A waveguide of width 3 with four bulges

x | 0 | 1 | 5 | 11 | 17 | 19 | 23 | 24 | 28 | 32
ceiling | 3 | 5 | 6 | 3 | 6 | 4 | 6 | 3 | 5 | 3
floor | 0 | 0 | 0 | 0 | 0 | 0 | 0 | 0 | 0 | 0

Two hard walls run straight between these heights, and level beyond them. Bound the eigenvalues λₙ of −∇² below the continuum.

Bounds are rounded outwards (lower ones down, upper ones up), and all levels with the potential V are rounded down. Gaps and percentages come from the printed numbers.

The continuum's edge is π²/9 = 1.096623. A cross-section of width w costs at least V = π²/w², so the lowest level of −f″ + Vf is a lower bound. Trial states f(x) times the local transverse ground state instead see W = V + (π²(a² + ab + b²)/3 + (a − b)²/4)/w², where a and b are the floor's and ceiling's slopes. So every level of −f″ + Wf is an upper bound (Born–Huang).

x | w | a, b | Ww²
0 to 1 | 3 to 5 | 0, 2 | 7π²/3 + 1 = 24.03
1 to 5 | 5 to 6 | 0, 1/4 | 49π²/48 + 1/64 = 10.09
5 to 11 | 6 to 3 | 0, −1/2 | 13π²/12 + 1/16 = 10.75
11 to 17 | 3 to 6 | 0, 1/2 | 13π²/12 + 1/16 = 10.75
17 to 19 | 6 to 4 | 0, −1 | 4π²/3 + 1/4 = 13.41
19 to 23 | 4 to 6 | 0, 1/2 | 13π²/12 + 1/16 = 10.75
23 to 24 | 6 to 3 | 0, −3 | 4π² + 9/4 = 41.73
24 to 28 | 3 to 5 | 0, 1/2 | 13π²/12 + 1/16 = 10.75
28 to 32 | 5 to 3 | 0, −1/2 | 13π²/12 + 1/16 = 10.75

At the energy edge − κ², the solution that decays on the left starts with f′/f = κ. By Sturm, a level lies lower exactly if f has a node or ends with f′/f < −κ. In unit steps, integrate with each step's least V at κ = 0.85, and with its largest W at κ = 0.78. The integration carries unrounded values.

to x | w there | least V | f′/f | largest W | f′/f
1 | 5 | 0.395 | 0.472 | 2.670 | 1.430
2 | 21/4 | 0.358 | 0.309 | 0.404 | 0.543
3 | 11/2 | 0.326 | 0.198 | 0.366 | 0.266
4 | 23/4 | 0.299 | 0.100 | 0.334 | 0.080
5 | 6 | 0.274 | −0.003 | 0.305 | −0.106
6 | 11/2 | 0.274 | −0.107 | 0.356 | −0.275
7 | 5 | 0.326 | −0.174 | 0.430 | −0.465
8 | 9/2 | 0.395 | −0.186 | 0.531 | −0.782
9 | 4 | 0.487 | −0.093 | 0.672 | −2.318
10 | 7/2 | 0.617 | 0.144 | 0.878 | node
11 | 3 | 0.806 | 0.464 | 1.195 | –
12 | 7/2 | 0.806 | 0.599 | 1.195 | –
13 | 4 | 0.617 | 0.530 | 0.878 | –
14 | 9/2 | 0.487 | 0.423 | 0.672 | –
15 | 5 | 0.395 | 0.312 | 0.531 | –
16 | 11/2 | 0.326 | 0.200 | 0.430 | –
17 | 6 | 0.274 | 0.080 | 0.356 | –
18 | 5 | 0.274 | −0.022 | 0.536 | –
19 | 4 | 0.395 | −0.001 | 0.838 | –
20 | 9/2 | 0.487 | 0.108 | 0.672 | –
21 | 5 | 0.395 | 0.116 | 0.531 | –
22 | 11/2 | 0.326 | 0.060 | 0.430 | –
23 | 6 | 0.274 | −0.040 | 0.356 | –
24 | 3 | 0.274 | −0.150 | 4.636 | –
25 | 7/2 | 0.806 | 0.263 | 1.195 | –
26 | 4 | 0.617 | 0.392 | 0.878 | –
27 | 9/2 | 0.487 | 0.364 | 0.672 | –
28 | 5 | 0.395 | 0.282 | 0.531 | –
29 | 9/2 | 0.395 | 0.237 | 0.531 | –
30 | 4 | 0.487 | 0.282 | 0.672 | –
31 | 7/2 | 0.617 | 0.402 | 0.878 | –
32 | 3 | 0.806 | 0.577 | 1.195 | –

The first ends above −0.85 with no node, so no level is below 0.3741. The second has a node, so λ₁ ≤ 0.4883. These and finer steps give these levels, where with V only the first is a bound:

step | levels with V | with W
1 | 0.3892, 0.3984, 0.5066, 0.6008, 0.6327, 0.7681, 0.8987, 0.9783, 1.09420 | 0.4804, 0.6004, 0.7685, 0.7984, 0.8308, 1.09416
1/4 | 0.4078, 0.4376, 0.5550, 0.6377, 0.6708, 0.8295, 0.9571, 1.0253 | 0.4522, 0.5443, 0.7033, 0.7283, 0.7727, 1.0041, 1.096622
1/32 | 0.4140, 0.4503, 0.5717, 0.6500, 0.6834, 0.8496, 0.9761, 1.0405 | 0.4452, 0.5298, 0.6855, 0.7117, 0.7580, 0.9804, 1.08783

Cutting off a lead 1.5 widths down with a Robin wall of coefficient κ leaves a tail that costs at least its threshold minus κ². So λₙ is at least the smaller of that and the cut region's n-th level, which finite elements bound by Lehmann–Goerisch. The same functions, with tails that decay at the rate κ, give upper bounds. Binding is the edge minus the upper bound.

n | κ | lower | upper | binding/edge | gap/binding
1 | 0.812 | 0.437053 | 0.437055 | 60.1% | 0.00030%
2 | 0.7751 | 0.495598 | 0.495604 | 54.8% | 0.0010%
3 | 0.675 | 0.64066 | 0.64078 | 41.6% | 0.026%
4 | 0.6422 | 0.684060 | 0.684065 | 37.6% | 0.0012%
5 | 0.5993 | 0.737360 | 0.737364 | 32.8% | 0.0011%
6 | 0.4211 | 0.919170 | 0.919225 | 16.2% | 0.031%
7 | 0.2548 | 1.03160 | 1.03165 | 5.92% | 0.077%
8 | 0.154 | 1.07286 | 1.07289 | 2.16% | 0.13%

Neumann cuts at x = 0 and 32 leave level 9 at or above 1.222, so exactly eight levels lie below the edge. Of the binding energies of the first eight, in steps of 1/32, V gives 103%, 108%, 115%, 108%, 115%, 139%, 185% and 236%, and W gives 99%, 94%, 90%, 93%, 94%, 66%, 14% and nothing.